Ranking 5 shapes of H₅⁴⁺

Shape I: Sites 1–5 are fixed at (0,0,0), (1,1,0), (1,2,1), (2,2,2) and (3,3,2), in units of 2.8/√2.
Shape II: Sites 1–5 are fixed at (0,0,0), (0,0,1), (1,0,1), (1,1,1) and (2,1,1), in units of 2.8.
Shape III: Sites 1–5 are fixed at (0,0,0), (0,0,1), (0,1,1), (1,1,1) and (2,1,1), in units of 2.8.
Shape IV: Sites 1–5 are fixed at (0,0,1), (1,1,0), (1,3,2), (2,2,1) and (3,3,2), in units of 2.8/√3.
Shape V: Sites 1–5 are fixed at (0,0,1), (0,1,0), (1,0,0), (1,1,1) and (2,2,1), in units of 2.8/√2.
Each site holds a proton. An electron in ℝ³ has H = −½Δ − Σ Zᵢ/rᵢ in atomic units, Zᵢ being the 5 charges and rᵢ its distances to them. How do I, II, III, IV and V rank by the ground energy E, and by E + U with the nuclear repulsion U?

Bounds are rounded outwards (lower ones down, upper ones up). Differences and the percentage come from the printed bounds.

First, each one's point group, its repulsion, and the upper bound from an atomic orbital exp(−Zᵢrᵢ) on the best site:
I (C₂): U = 4/2.8 + 3/√23.52 + 2/√47.04 + 1/√86.24 is in [2.44644, 2.44645]. Site 3 feels the potential 2/2.8 + 2/4.85 ≈ 1.13, and gives E ≤ −1.61.
II (C₁): U = 4/2.8 + 3/√15.68 + 1/√23.52 + 1/√39.2 + 1/√47.04 is in [2.69790, 2.69791]. Site 3 feels the potential 2/2.8 + 2/3.96 ≈ 1.22, and gives E ≤ −1.70.
III (C₁): U = 4/2.8 + 2/√15.68 + 1/√23.52 + 1/5.6 + 1/√39.2 + 1/√47.04 is in [2.62393, 2.62394]. Site 4 feels the potential 2/2.8 + 1/3.96 + 1/4.85 ≈ 1.17, and gives E ≤ −1.66.
IV (C₁): U = 4/2.8 + 1/√(31.36/3) + 2/√(62.72/3) + 1/√(86.24/3) + 1/5.6 + 1/√(148.96/3) is in [2.68227, 2.68228]. Site 4 feels the potential 3/2.8 + 1/4.57 ≈ 1.29, and gives E ≤ −1.77.
V (Cs): U = 7/2.8 + 2/√23.52 + 1/5.6 is in [3.09096, 3.09097]. Site 4 feels the potential 4/2.8 ≈ 1.43, and gives E ≤ −1.90.

By Lieb's monotonicity theorem, E can't fall if none of the 10 distances shrinks.
E(II) ≤ E(I): going from one to the other stretches R₁₃ from 3.96 to 4.85, R₁₄ from 4.85 to 6.86, R₁₅ from 6.86 to 9.29, R₂₄ from 3.96 to 4.85, R₂₅ from 6.26 to 6.86 and R₃₅ from 3.96 to 4.85.
E(II) ≤ E(III): going from one to the other stretches R₃₅ from 3.96 to 5.6.
E(V) ≤ E(I): going from one to the other stretches R₁₃ from 2.8 to 4.85, R₁₄ from 2.8 to 6.86, R₁₅ from 5.6 to 9.29, R₂₄ from 2.8 to 4.85 and R₂₅ from 4.85 to 6.86.
E(V) ≤ E(III): going from one to the other stretches R₁₃ from 2.8 to 3.96, R₁₄ from 2.8 to 4.85, R₁₅ from 5.6 to 6.86, R₂₄ from 2.8 to 3.96, R₂₅ from 4.85 to 6.26 and R₃₅ from 4.85 to 5.6.

Write E = −k²/2. Relative to −½Δ + k²/2, each k/rᵢ has the eigenvalue 1/n on the nth shell of Sturmians (hydrogen orbitals with exponent k) about its site. Raising these to 1/(N+1) past shell N can only strengthen the attraction, and dropping them only weaken it, so finite matrices enclose E (Birman–Schwinger). The table has these enclosures, and how many of the 10 pairs they order.
N | I | II | III | IV | V | by E | by E+U | time
2 | [−2.76, −1.00] | [−2.76, −1.10] | [−2.76, −1.07] | [−2.77, −1.09] | [−2.79, −1.31] | 0 | 0 | 0.1 s
4 | [−1.89, −1.42] | [−1.96, −1.61] | [−1.94, −1.56] | [−1.97, −1.60] | [−2.15, −1.90] | 1 | 0 | 0.1 s
6 | [−1.76, −1.61] | [−1.869, −1.796] | [−1.836, −1.737] | [−1.875, −1.793] | [−2.094, −2.041] | 6 | 4 | 0.4 s
9 | [−1.725, −1.693] | [−1.850, −1.830] | [−1.813, −1.789] | [−1.856, −1.835] | [−2.083, −2.069] | 9 | 9 | 5.0 s

N = 9 leaves open II/IV in E, and III/IV in E + U. The ground state is invariant under its point group, and the same shells give a floor ρ under the second invariant level. So an invariant Gaussian trial function with variance σ² has Temple's E ≥ ⟨H⟩ − σ²/(ρ − ⟨H⟩).
II: 565 functions (15 s) give E ≤ ⟨H⟩ ≤ −1.842626 and σ² ≤ 2.64×10⁻⁵; with ρ = −1.66, E(II) ≥ −1.842626 − 2.64×10⁻⁵/0.182626 ≥ −1.84278.
III: 565 functions (15 s) give E ≤ ⟨H⟩ ≤ −1.804209 and σ² ≤ 2.32×10⁻⁵; with ρ = −1.64, E(III) ≥ −1.804209 − 2.32×10⁻⁵/0.164209 ≥ −1.80436.
IV: 565 functions (17 s) give E ≤ ⟨H⟩ ≤ −1.848236 and σ² ≤ 3.24×10⁻⁵; with ρ = −1.64, E(IV) ≥ −1.848236 − 3.24×10⁻⁵/0.208236 ≥ −1.84840.

With the best bounds above, the differences in E are IV − V in [0.220, 0.235], II − IV in [0.00545, 0.00578], III − II in [0.03826, 0.03858] and I − III in [0.079, 0.112]. So V < IV < II < III < I. The widest enclosure is 9.3% of the least difference between V and I, 0.344. Despite a smaller U, IV binds the electron better than II. The differences in E + U are III − I in [0.066, 0.099], IV − III in [0.01413, 0.01448], II − IV in [0.02107, 0.02142] and V − II in [0.152, 0.167]. So I < III < IV < II < V.